Diffusion coefficient of a generalized exclusion process with up to 2 particles a site

Each site of an infinite chain holds 0 to 2 particles. Strings of adjacent sites change at these rates:
10 ⇌ 01: 1 both ways
11 ⇌ 02: 2 both ways
20 ⇌ 11: 2 both ways
21 ⇌ 12: 3 both ways
In equilibrium the sites are independent, and 0, 1, 2 have probabilities 1/7, 2/7, 4/7. Particles are conserved, so there is no gap: if nothing else is conserved, hydrodynamics predicts that a wave of small wave number k relaxes at the rate Dk². Bound the Green–Kubo coefficient D.

Bounds are rounded outwards (lower ones down, upper ones up). Percentages come from the printed bounds, and the one after “at least” is rounded down.

The density is 10/7, and the particle number's variance per site is χ = 26/49. By the Varadhan–Spohn formula, Dχ is the infimum of ΣPc(d + δG)². The sum is over the forward moves, of probability P, rate c and particle displacement d, and δG is the change in any weighted count G of local patterns. G = 0 gives Dχ ≤ (2/49) + (4/49)(2) + (4/49)(2) + (8/49)(3) = 6/7, so D ≤ 21/13.

Upper bounds. Let N count a pattern, with * for any site. Scaling one count optimally removes b²/A, where b = ΣPc·d·δG and A = ΣPc·δG². For G = N(12) − N(21), the flux Pc splits by (d, δG) as (1, −1): 288/2401, (1, 0): 1314/2401, (1, 1): 400/2401, (1, 2): 8/343. The distinct gains from a pattern of up to 3 sites that contains no 0, alone or less its mirror image:
G | b | A | D ≤
N(12) | 16/343 | 1040/2401 | 1.606
N(112) | 32/2401 | 0.3876 | 1.615
N(122) | 64/2401 | 0.2899 | 1.611
N(12) − N(21) | 32/343 | 912/2401 | 1.573
N(112) − N(211) | 64/2401 | 0.1719 | 1.608
N(122) − N(221) | 128/2401 | 0.2840 | 1.597
Together, N(12) − N(21) and N(122) − N(221) have A = [[912/2401,2304/16807], [2304/16807,33408/117649]] and b = (32/343, 128/2401). The weights −A⁻¹b = (−14/65, −49/585) remove b·A⁻¹b, and give D ≤ 1.570.

Lower bounds. Take other reversible rates a, of either sign, on the same moves, such that forward minus backward rates in a window equal h(window less its last site) − h(window less its first). Then ΣPa·δG = 0 for every G, and Cauchy–Schwarz gives Dχ ≥ (ΣPad)²/Σ(Pa²/c).
With each rule padded to 2 sites, take a = 1 for 11→02, 1 for 20→11, 1 for 21→12, and otherwise 0. Then h = [2], where brackets test a pattern. So Dχ ≥ (16/49)²/(20/147), and D ≥ 96/65.
With each rule padded to 4 sites, take a = 2 for 0100→0010, 3 for 0101→0011, 2 for 0102→0012, 3 for 1100→1010, 4 for 1101→1011, 3 for 1102→1012, 2 for 2100→2010, 3 for 2101→2011, 2 for 2102→2012, 9 for 0110→0020, 9 for 0111→0021, 11 for 0112→0022, 9 for 1110→1020, 9 for 1111→1021, 11 for 1112→1022, 7 for 2110→2020, 7 for 2111→2021, 9 for 2112→2022, 9 for 0200→0110, 9 for 0201→0111, 7 for 0202→0112, 9 for 1200→1110, 9 for 1201→1111, 7 for 1202→1112, 11 for 2200→2110, 11 for 2201→2111, 9 for 2202→2112, 7 for 0210→0120, 10 for 0211→0121, 9 for 0212→0122, 10 for 1210→1120, 13 for 1211→1121, 12 for 1212→1122, 9 for 2210→2120, 12 for 2211→2121, 11 for 2212→2122. Then h = 2[*1*] + [*11] + 9[*2*] + 2[*22] − [1*1] + [11*] − 4[112] + 4[121] + 2[2*2] − 4[211] − 4[212] + 2[22*] − 4[222]. So Dχ ≥ (1156/343)²/(98948/7203), and D ≥ 1.558.

Optimizing over all patterns, or all such rates, within a window:
sites | independent choices of a | D ≥ | D ≤ | seconds
2 | 2 | 1.478 | 1.5722 | <0.01
3 | 2 | 1.478 | 1.5689 | 0.01
4 | 8 | 1.5598 | 1.5685 | 0.1
5 | 16 | 1.5615 | 1.5684 | 1
6 | 54 | 1.5671 | – | 0.7

So 1.5671 ≤ D ≤ 1.5684, a width of 0.083% of the upper bound. The uncorrelated estimate G = 0 is too high by at least 2.9%. With the same rates at other densities (a on 5 sites, G on 4):
density | bound from G = 0 | D ≥ | D ≤
26/103 | 1.051 | 1.032 | 1.033
14/19 | 1.217 | 1.164 | 1.169
78/43 | 2.181 | 2.161 | 2.164
666/343 | 2.633 | 2.628 | 2.630